Onsager's lower bound for Ho⁵⁺

The holmium ion Ho⁵⁺ has 62 electrons and a fixed nucleus, with H = Σᵢ(−½∇ᵢ² − 67/rᵢ) + W (continuum, nonrelativistic, atomic units), where W sums 1/rᵢⱼ over 1891 pairs. Bound its lowest energy E by replacing W with a one-electron potential.

Bounds are rounded outwards (lower ones down, upper ones up). Gaps and percentages come from the printed numbers.

The Hartree–Fock determinant [Xe] 4f⁸ ⁷F gives E ≤ −12059. Its repulsion, 4382, is a spherical Hartree energy of 4635 less X = 253 for exchange and self-interaction. Dropping W leaves hydrogenic shells with 2, 8, 18, 32 and 2 electrons, so E ≥ −67²(2/2 + 8/8 + 18/18 + 32/32 + 2/50) ≥ −18136.

Smear each electron into a unit cloud ∝ exp(−|x − xᵢ|²/s²). By Newton's theorem two clouds repel by at most 1/rᵢⱼ, and the 62 clouds minus any screening charge σ have positive Coulomb energy, a square that we drop. If σ is a sum of Gaussians with charges q and radii a,

W ≥ Σᵢu(rᵢ) − D,  u(r) = Σq erf(r/√(a² + s²))/r − 1/(√(2π)s),  D = ΣΣqq′/√(π(a² + a′²)).

The electrons are now independent, so E is at least the sum of the 62 lowest levels of −½∇² − 67/r + u, less D. One Gaussian, with q = 47.4, a = 0.23 and s = 0.069, makes u = 47.4 erf(r/√0.057661)/r − 1/(0.069√(2π)) and D = 47.4²/(0.23√(2π)) ≤ 3897.08. Sturm counts bound the levels from below, per electron: 1s² −2028.41, 2s² −355.55, 2p⁶ −352.42, 3s² −81.50, 3p⁶ −76.68, 3d¹⁰ −65.92, 4s² −31.32, 4p⁶ −29.03, 4d¹⁰ −24.42, 5s² −19.34, 5p⁶ −18.39, 4f⁸ −18.17, so E ≥ −8940.12 − 3897.08 ≥ −12838.

Mean radii run from 0.023 to 1.4, so let each electron take, at each r, the allowed s that makes u largest. Each row refits the parameters (the first four rows start from the later ones), and its gap is measured from −12059.

Gaussians in σ | total charge | allowed widths | E ≥ | gap | gap/X | seconds
1 | 47.4 | 0.069 | −12838 | 779 | 3.08 | 0.5
5 | 62.1 | 0.057 | −12569 | 510 | 2.02 | 0.7
4 | 62.1 | 0.035, 0.12 | −12394 | 335 | 1.32 | 0.8
5 | 62.16 | 0.026, 0.062, 0.17 | −12346 | 287 | 1.13 | 0.9
1 | 46.6 | all | −12678 | 619 | 2.45 | 0.3
2 | 57.8 | all | −12344 | 285 | 1.13 | 0.5
3 | 59.9 | all | −12308 | 249 | 0.984 | 2
4 | 60.7 | all | −12305 | 246 | 0.972 | 2
5 | 62.1 | all | −12303 | 244 | 0.964 | 3

Of the first row's gap, more Gaussians alone remove 35%, free widths alone 21%, and both 69%.

With the single width 0.057, (q, a) = (1, 0.055), (5.7, 0.077), (16.4, 0.16), (25.4, 0.45), (13.6, 1.1) gives D ≤ 4309.51 and, per electron, the lower bounds 1s² −1986.98, 2s² −332.49, 2p⁶ −324.79, 3s² −79.15, 3p⁶ −73.49, 3d¹⁰ −60.58, 4s² −22.38, 4p⁶ −19.96, 4d¹⁰ −15.10, 5s² −10.34, 5p⁶ −9.63, 4f⁸ −8.99, so E ≥ −8258.62 − 4309.51 ≥ −12569.

The last row's (q, a) = (1.9, 0.023), (6.3, 0.067), (15.5, 0.17), (27.7, 0.46), (10.7, 1.1) gives D ≤ 4636.05 (the unrounded sum of self-energies near 62.6, 236, 564, 665, 41.5 and cross terms near 191, 194, 129, 20.8, 603, 424, 69.0, 988, 168, 280). At a few radii, with one term for each Gaussian and the smeared electron's self-energy last, adding the terms as rounded:

r | best s | u(r) | screened charge 67 − ru
0.01 | 0.015 | 75 + 103 + 102 + 68 + 11 − 27 = 332 | 63.7
0.03 | 0.020 | 53 + 96 + 101 + 68 + 11 − 20 = 309 | 57.7
0.1 | 0.041 | 19.0 + 58.5 + 90.1 + 66.6 + 10.9 − 9.7 = 235.4 | 43.5
0.3 | 0.097 | 6.3 + 21.0 + 50.1 + 58.5 + 10.7 − 4.1 = 142.5 | 24.3
1 | 0.33 | 1.90 + 6.30 + 15.50 + 27.35 + 8.37 − 1.21 = 58.21 | 8.8
3 | 1.2 | 0.63 + 2.10 + 5.16 + 9.22 + 3.53 − 0.33 = 20.31 | 6.1

Its lowest levels, beside those of the bare nucleus:

subshell | electrons | −67²/2n² | level ≥ | running sum
1s | 2 | −2245 | −1926.89 | −3853.78
2s | 2 | −561 | −315.39 | −4484.56
2p | 6 | −561 | −302.27 | −6298.18
3s | 2 | −249 | −72.92 | −6444.02
3p | 6 | −249 | −66.77 | −6844.64
3d | 10 | −249 | −55.03 | −7394.94
4s | 2 | −140 | −16.66 | −7428.26
4p | 6 | −140 | −14.13 | −7513.04
4d | 10 | −140 | −9.50 | −7608.04
5s | 2 | −89.8 | −4.32 | −7616.68
4f | 14 | −140 | −3.55 | −7666.38

So E ≥ −7666.38 − 4636.05 ≥ −12303, and the gap of 244 is 2.0% of the upper bound's size and 5.6% of the repulsion. Compared with the determinant, the lowest filling has 6 more in 4f, with 6 fewer in 5p. Deleting each Gaussian in turn, without refitting, costs 74, 369, 947, 930 and 54.

Evaluating each step in the determinant splits the gap (uncertified):

source | first row | last row
smearing | 309 | 105
square: clouds about their spherical mean | 202 | 134
square: that mean minus σ | 218 | 2
the rest: orbital relaxation, mesh and rounding | 50 | 3

The hole energy, u minus the potential of σ, stands in for exchange. Per electron:

orbital | ⟨r⟩ | s there | exchange | hole energy | ratio
1s | 0.023 | 0.018 | −23.4 | −35.5 | 1.5
2s | 0.096 | 0.040 | −9.48 | −16.5 | 1.7
2p | 0.081 | 0.035 | −9.39 | −18.3 | 1.9
3s | 0.25 | 0.082 | −4.62 | −8.40 | 1.8
3p | 0.24 | 0.080 | −4.48 | −8.81 | 2.0
3d | 0.21 | 0.071 | −4.28 | −9.23 | 2.2
4s | 0.55 | 0.17 | −2.31 | −4.23 | 1.8
4p | 0.56 | 0.17 | −2.15 | −4.20 | 2.0
4d | 0.59 | 0.18 | −1.82 | −3.99 | 2.2
4f | 0.67 | 0.20 | −1.46 | −3.41 | 2.3
5s | 1.3 | 0.45 | −0.760 | −1.60 | 2.1
5p | 1.4 | 0.49 | −0.613 | −1.46 | 2.4

Summed over the determinant's electrons, hole energies overshoot exchange by 24, 68, 83, 53 and 6.8 in shells n = 1, 2, 3, 4 and 5. The gap is 72 times the 5p orbital's binding energy, 3.41, far too coarse for ionization energies.